Which solvable potential comes closest to a sum of two powers?

In the continuum in three dimensions, H = −∇² + V(r) (ħ = 1, mass ½), with V(r) = r⁴ + 0.2√r. With n radial nodes, bound the levels (n = 1, ℓ = 0), (n = 0, ℓ = 2), (n = 1, ℓ = 1) and (n = 2, ℓ = 0) by pointwise comparison with solvable potentials. Errors, in brackets, are relative to the kinetic energy.

Bounds are rounded outwards (lower ones down, upper ones up). Errors and the gap come from the printed numbers.

Let U be V plus the centrifugal term. If U − W ≥ c everywhere, min–max puts each level above c plus W's level, and U − W ≤ c puts it below. Each c is proved in interval arithmetic, for rounded parameters. Only some of the forms tried are listed. On each side the last is the best, leaving aside any that barely improves on a simpler one. Errors are measured from the middle of the node count's interval.

For n = 1, ℓ = 0, U = r⁴ + 0.2√r, and a validated node count gives 11.847 < E < 11.848, with a kinetic energy near 7.78.
- The oscillator form, W = s(s − 1)/r² + b²r², has the level b(4n + 2s + 1). With s = 1 and b = 1.93: W = 3.7249r² and U − W ≥ −3.236, tightest at r ≈ 1.4. Adding 1.93·7 ≈ 13.510 gives E ≥ 10.27 (20%).
- From below, the search found no gain from moving s away from 1 in the oscillator form.
- The trigonometric Rosen–Morse form, W = s(s − 1)α²/sin²(αr) − bα cot(αr), has the level −b²/(2n + 2s)² + α²(n + s)² inside a wall at π/α. With α = 1.4, s = 1.46 and b = 2.79: W = 1.316336/sin²(1.4r) − 3.906 cot(1.4r) and U − W ≤ 1.753, tightest at r ≈ 0.43 and 1.7. Adding 3.444² − (2.79/4.92)² ≈ 11.540 gives E ≤ 13.30 (19%).
The gap is 39%. This is how far the two best curves lie from U:
r | 0.19 | 0.41 | 1.3 | 1.7 | 2
probability inside r | 2% | 15% | 51% | 86% | 98%
oscillator, below | 3.19 | 2.77 | 0.03 | 1.08 | 4.62
trigonometric Rosen–Morse, above | 6.38 | 0.02 | 1.06 | 0.0009 | 8.19

For n = 0, ℓ = 2, U = r⁴ + 0.2√r + 6/r², and a validated node count gives 11.065 < E < 11.066, with a kinetic energy near 7.25.
- Oscillator, with s = 3 and b = 1.91: W = 6/r² + 3.6481r² and U − W ≥ −3.095, tightest at r ≈ 1.3. Adding 1.91·7 ≈ 13.370 gives E ≥ 10.27 (11%).
- The Morse form, W = α²b²(e^(−2α(r − s)) − 2e^(−α(r − s))), has the level −α²(b − n − ½)² if b > n + ½, on the whole line, which only lowers it. With α = 0.28, s = 1.2 and b = 56.8: W = 252.937216[e^(−0.56(r − 1.2)) − 2e^(−0.28(r − 1.2))] and U − W ≥ 259.247, tightest at r ≈ 0.90 and 1.6. Adding −(0.28·56.3)² ≈ −248.504 gives E ≥ 10.74 (4.5%).
- Trigonometric Rosen–Morse, with α = 1.1, s = 3.71 and b = 6.1: W = 12.165461/sin²(1.1r) − 6.71 cot(1.1r) and U − W ≤ −4.701, tightest at r ≈ 1.0 and 1.7. Adding 4.081² − (6.1/7.42)² ≈ 15.979 gives E ≤ 11.28 (3.0%).

For n = 1, ℓ = 1, U = r⁴ + 0.2√r + 2/r², and a validated node count gives 16.250 < E < 16.251, with a kinetic energy near 10.7.
- Oscillator, with s = 2 and b = 2.09: W = 2/r² + 4.3681r² and U − W ≥ −4.53, tightest at r ≈ 1.5. Adding 2.09·9 ≈ 18.81 gives E ≥ 14.2 (19%).
- Morse, with α = 0.39, s = 1.01 and b = 30.9: W = 145.226601[e^(−0.78(r − 1.01)) − 2e^(−0.39(r − 1.01))] and U − W ≥ 146.39, tightest at r ≈ 0.51 and 1.8. Adding −(0.39·29.4)² ≈ −131.47 gives E ≥ 14.9 (13%).
- Trigonometric Rosen–Morse, with α = 1.2, s = 2.5 and b = 4.67: W = 5.4/sin²(1.2r) − 5.604 cot(1.2r) and U − W ≤ −0.171, tightest at r ≈ 0.63 and 1.8. Adding 4.2² − (4.67/7)² ≈ 17.195 gives E ≤ 17.03 (7.3%).

For n = 2, ℓ = 0, U = r⁴ + 0.2√r, and a validated node count gives 21.45 < E < 21.46, with a kinetic energy near 14.2.
- Morse, with α = 0.64, s = 0.485 and b = 11.4: W = 53.231616[e^(−1.28(r − 0.485)) − 2e^(−0.64(r − 0.485))] and U − W ≥ 46.17, tightest at r ≈ 0 and 1.6. Adding −(0.64·8.9)² ≈ −32.44 gives E ≥ 13.7 (55%).
- Oscillator, with s = 1 and b = 2.23: W = 4.9729r² and U − W ≥ −5.94, tightest at r ≈ 1.6. Adding 2.23·11 ≈ 24.53 gives E ≥ 18.5 (21%).
- Trigonometric Rosen–Morse, with α = 1.3, s = 1.48 and b = 3.79: W = 1.200576/sin²(1.3r) − 4.927 cot(1.3r) and U − W ≤ 4.02, tightest at r ≈ 0.35 and 1.9. Adding 4.524² − (3.79/6.96)² ≈ 20.17 gives E ≤ 24.2 (19%).

By these comparisons, the step from (n = 0, ℓ = 2) up to (n = 1, ℓ = 0) is between −1.1 and 2.6, which leaves their order open.